Uncertainty principles compared for a sextic potential in three dimensions

(a) A particle in three dimensions has H = −∇² + V with V = r⁶ (ħ²/2m = 1). E₀ is its lowest energy with angular momentum ℓ = 1. Find which inequalities for the kinetic energy T bound E₀, and how well.
(b) As in (a), with ℓ = 2.
(c) As in (a), with ℓ = 3.

Bounds are rounded outwards (lower ones down, upper ones up). Gaps and percentages come from the rounded numbers as printed.

(a) Writing ψ = rYf(r), with Y a spherical harmonic, makes f a radial function in 5 dimensions, with ∇²f = f″ + 4f′/r and weight r⁴.

The radial field r^q has divergence (q + 4)r^(q − 1), so Cauchy–Schwarz gives 4T⟨r^(2q)⟩ ≥ (q + 4)²⟨r^(q − 1)⟩². The power means ⟨r^k⟩^(1/k) grow with k.

Hardy, q = −1. T ≥ (9/4)⟨1/r²⟩, so H ≥ U = r⁶ + 9/(4r²), and
  r²(U − 19/6) = r⁸ − 19r²/6 + 9/4 = r²(r² − 1)²(r² + 2) + 3(r² − 31/36)² + 11/432 ≥ 0
gives E₀ ≥ 19/6 > 3.166.

Coulomb, q = 0. With s = 1/⟨1/r⟩, T ≥ 4/s², while ⟨r⁶⟩ ≥ s⁶. So ⟨H⟩ ≥ F = s⁶ + 4/s², and
  s²(F − 99/20) = s⁸ − 99s²/20 + 4 = (s⁴ − 6/5)² + (12/5)(s² − 33/32)² + 49/6400 ≥ 0
gives E₀ ≥ 99/20 = 4.95.

Heisenberg, q = 1. With s = √⟨r²⟩, T ≥ 25/(4s²), while ⟨r⁶⟩ ≥ s⁶. So ⟨H⟩ ≥ F = s⁶ + 25/(4s²), and
  s²(F − 173/25) = s⁸ − 173s²/25 + 25/4 = (s⁴ − 7/5)² + (14/5)(s² − 173/140)² + 101/7000 ≥ 0
gives E₀ ≥ 173/25 = 6.92.

Upper bound. The mean energy of any trial state is at least E₀. The state f = e^(−ar²/2) has ⟨rⁿ⁺²⟩/⟨rⁿ⟩ = (n + 5)/(2a), and kinetic energy 5a/2. So ⟨H⟩ = 5a/2 + 315/(8a³), which has a minimum near a = 2.62, and a = 5/2 gives E₀ ≤ 25/4 + 63/25 = 877/100 = 8.77.

A more flexible state does better. Take f = (1 + 3r²/2)φ with φ = e^(−7r²/4), so that f′/φ = −21r³/4 − r/2. Averaging over the normalized φ², ⟨rⁿ⁺²⟩/⟨rⁿ⟩ = (n + 5)/7, so ⟨r²⟩ = 5/7, ⟨r⁴⟩ = 5/7, ⟨r⁶⟩ = 45/49, ⟨r⁸⟩ = 495/343 and ⟨r¹⁰⟩ = 6435/2401. Then
  norm = ⟨9r⁴/4 + 3r² + 1⟩ = 45/28 + 15/7 + 1 = 19/4
  kinetic = ⟨441r⁶/16 + 21r⁴/4 + r²/4⟩ = 405/16 + 15/4 + 5/28 = 3275/112
  potential = ⟨9r¹⁰/4 + 3r⁸ + r⁶⟩ = 57915/9604 + 1485/343 + 45/49 = 108315/9604
and E₀ ≤ (3275/112 + 108315/9604)/(19/4) < 8.531.

So 6.920 ≤ E₀ ≤ 8.531, a gap of 19% of the height above the bottom of the well. Numerically (uncertified) E₀ ≈ 8.4655. On the same scale the lower bounds 3.166, 4.950 and 6.920 miss it by 63%, 42% and 18%, and the upper bounds 8.770 and 8.531 by 3.6% and 0.77%.

(b) Writing ψ = r²Yf(r), with Y a spherical harmonic, makes f a radial function in 7 dimensions, with ∇²f = f″ + 6f′/r and weight r⁶.

The radial field r^q has divergence (q + 6)r^(q − 1), so Cauchy–Schwarz gives 4T⟨r^(2q)⟩ ≥ (q + 6)²⟨r^(q − 1)⟩².

Hardy, q = −1. T ≥ (25/4)⟨1/r²⟩, so H ≥ U = r⁶ + 25/(4r²), and
  r²(U − 55/8) = r⁸ − 55r²/8 + 25/4 = (r² − 5/4)²(r⁴ + 5r²/2 + 39/16) + (9/4)(r² − 25/24)² ≥ 0
gives E₀ ≥ 55/8 > 6.87.

Coulomb, q = 0. With s = 1/⟨1/r⟩, T ≥ 9/s², while ⟨r⁶⟩ ≥ s⁶. So ⟨H⟩ ≥ F = s⁶ + 9/s², and
  s²(F − 9) = s⁸ − 9s² + 9 = (s⁴ − 17/10)² + (17/5)(s² − 45/34)² + 131/850 ≥ 0
gives E₀ ≥ 9.

Heisenberg, q = 1. With s = √⟨r²⟩, T ≥ 49/(4s²), while ⟨r⁶⟩ ≥ s⁶. So ⟨H⟩ ≥ F = s⁶ + 49/(4s²), and
  s²(F − 172/15) = s⁸ − 172s²/15 + 49/4 = (s⁴ − 2)² + 4(s² − 43/30)² + 29/900 ≥ 0
gives E₀ ≥ 172/15 > 11.46.

Upper bound. The state f = e^(−ar²/2) has ⟨rⁿ⁺²⟩/⟨rⁿ⟩ = (n + 7)/(2a), and kinetic energy 7a/2. So ⟨H⟩ = 7a/2 + 693/(8a³), which has a minimum near a = 2.94, and a = 3 gives E₀ ≤ 21/2 + 77/24 = 329/24 < 13.71.

A more flexible state does better. Take f = (1 + 8r²/3)φ with φ = e^(−2r²), so that f′/φ = 4r/3 − 32r³/3. Averaging over the normalized φ², ⟨rⁿ⁺²⟩/⟨rⁿ⟩ = (n + 7)/8, so ⟨r²⟩ = 7/8, ⟨r⁴⟩ = 63/64, ⟨r⁶⟩ = 693/512, ⟨r⁸⟩ = 9009/4096 and ⟨r¹⁰⟩ = 135135/32768. Then
  norm = ⟨64r⁴/9 + 16r²/3 + 1⟩ = 7 + 14/3 + 1 = 38/3
  kinetic = ⟨1024r⁶/9 − 256r⁴/9 + 16r²/9⟩ = 154 − 28 + 14/9 = 1148/9
  potential = ⟨64r¹⁰/9 + 16r⁸/3 + r⁶⟩ = 15015/512 + 3003/256 + 693/512 = 10857/256
and E₀ ≤ (1148/9 + 10857/256)/(38/3) < 13.42.

So 11.46 ≤ E₀ ≤ 13.42, a gap of 15% of the height above the bottom of the well. Numerically (uncertified) E₀ ≈ 13.354. On the same scale the lower bounds 6.87, 9.00 and 11.46 miss it by 49%, 33% and 14%, and the upper bounds 13.71 and 13.42 by 2.7% and 0.49%.

(c) Writing ψ = r³Yf(r), with Y a spherical harmonic, makes f a radial function in 9 dimensions, with ∇²f = f″ + 8f′/r and weight r⁸.

The radial field r^q has divergence (q + 8)r^(q − 1), so Cauchy–Schwarz gives 4T⟨r^(2q)⟩ ≥ (q + 8)²⟨r^(q − 1)⟩².

Hardy, q = −1. T ≥ (49/4)⟨1/r²⟩, so H ≥ U = r⁶ + 49/(4r²), and
  r²(U − 172/15) = r⁸ − 172r²/15 + 49/4 = (r⁴ − 2)² + 4(r² − 43/30)² + 29/900 ≥ 0
gives E₀ ≥ 172/15 > 11.46.

Coulomb, q = 0. With s = 1/⟨1/r⟩, T ≥ 16/s², while ⟨r⁶⟩ ≥ s⁶. So ⟨H⟩ ≥ F = s⁶ + 16/s², and
  s²(F − 14) = s⁸ − 14s² + 16 = (s² − 3/2)²(s⁴ + 3s² + 23/4) + (s² − 7/4)² ≥ 0
gives E₀ ≥ 14.

Heisenberg, q = 1. With s = √⟨r²⟩, T ≥ 81/(4s²), while ⟨r⁶⟩ ≥ s⁶. So ⟨H⟩ ≥ F = s⁶ + 81/(4s²), and
  s²(F − 67/4) = s⁸ − 67s²/4 + 81/4 = (s⁴ − 31/12)² + (31/6)(s² − 201/124)² + 7/8928 ≥ 0
gives E₀ ≥ 67/4 = 16.75.

Upper bound. The state f = e^(−ar²/2) has ⟨rⁿ⁺²⟩/⟨rⁿ⟩ = (n + 9)/(2a), and kinetic energy 9a/2. So ⟨H⟩ = 9a/2 + 1287/(8a³), which has a minimum near a = 3.22, and a = 3 gives E₀ ≤ 27/2 + 143/24 = 467/24 < 19.46.

So 16.75 ≤ E₀ ≤ 19.46, a gap of 14% of the height above the bottom of the well. Numerically (uncertified) E₀ ≈ 18.903. On the same scale the lower bounds 11.46, 14.00 and 16.75 miss it by 39%, 26% and 11%, and the upper by 2.9%.